Two bosons on a ring with a lattice of four wells

Two bosons (ħ = m = 1) move in the continuum on a ring of circumference 16, with −8 ≤ x ≤ 8, in the potential v(x) = −0.5 cos(πx/2). They have the Rydberg-dressed repulsion w(r) = 2/[1 + r⁶] along the chord r = (16/π)|sin(πΔx/16)|. E is the lowest level without flux. What does a flux Φ of half a quantum do?

Bounds, including those on one-particle levels, are rounded outwards (lower ones down, upper ones up). Tabulated gaps come from the printed numbers.

The lowest one-particle levels are:
Φ | orbital | free wavenumber | energy to first order in v | certified at least
0 | 1 | 0 | 0 + 0 | −0.095
0 | 2, 3 | ±(1/8)π | 0.077 + 0 ± 0 | −0.042, −0.042
0 | 4, 5 | ±(1/4)π | 0.308 + 0 ± 0.250 | 0.035, 0.530
½ | 1, 2 | ±(1/16)π | 0.019 + 0 ± 0 | −0.081, −0.081
Dropping w gives E ≥ −2 × 0.095 = −0.190.

A preliminary trial state gives E ≤ −0.15. Bazley's inequality w ≥ P[P(w + c)⁻¹P]⁻¹P − c holds for any projection P and shift c > 0. If P keeps the orbital products with energy under the cutoff −0.15 + c, all others stay at or above −0.15, and a finite matrix gives the bound. For the orbitals (1,1) alone, ⟨w⟩ ≈ 0.300 would become 1/15.03 − 0.05 ≈ 0.017 at c = 0.05. The cutoff −0.1 keeps (1,1), (1,2) and (1,3), where 1/(w + 0.05) ≈ [[15.030, 0, 0], [0, 10.642, 0], [0, 0, 10.642]]. From unrounded entries and orbital energies, H becomes [[−0.1734, 0, 0], [0, −0.0927, 0], [0, 0, −0.0927]], which gives −0.174.

Rayleigh–Ritz gives upper bounds, and gaps are relative to w's effect, 0.0320.
c | cutoff | states | lower | upper | gap | time
0.05 | −0.1 | 3 | −0.18 | 0.12 | 938% | 30 ms
0.2 | 0.05 | 9 | −0.1613 | −0.1545 | 21% | 30 ms
1 | 0.85 | 22 | −0.1586 | −0.1565 | 6.6% | 30 ms
3 | 2.85 | 67 | −0.158017 | −0.157939 | 0.24% | 30 ms
10 | 9.85 | 206 | −0.157975 | −0.157952 | 0.072% | 60 ms
30 | 29.85 | 618 | −0.1579689 | −0.1579681 | 0.0025% | 0.37 s
So −0.1579689 ≤ E ≤ −0.1579681. Even without w, the enclosures of the orbital energies would leave a gap of 3.2×10⁻⁷.

The same method encloses the other state.
state | bound without w | main orbitals and weight | lower | upper | minus E
lowest level at Φ = ½ | −0.162 | degenerate | −0.1329351 | −0.1329343 | [0.0250330, 0.0250346]
The flux raises the ground state by between 0.0250330 and 0.0250346.

Other repulsions give:
w | ground state at Φ = 0 | at Φ = ½ | shift
0.2/[1 + r⁶] | [−0.17334, −0.17333] | [−0.14631, −0.14630] | [0.02702, 0.02704]
0.5/[1 + r⁶] | [−0.16588, −0.16587] | [−0.14004, −0.14003] | [0.02583, 0.02585]
1/[1 + r⁶] | [−0.16150, −0.16149] | [−0.13623, −0.13622] | [0.02526, 0.02528]
3/[1 + r⁶] | [−0.15605, −0.15604] | [−0.13107, −0.13106] | [0.02497, 0.02499]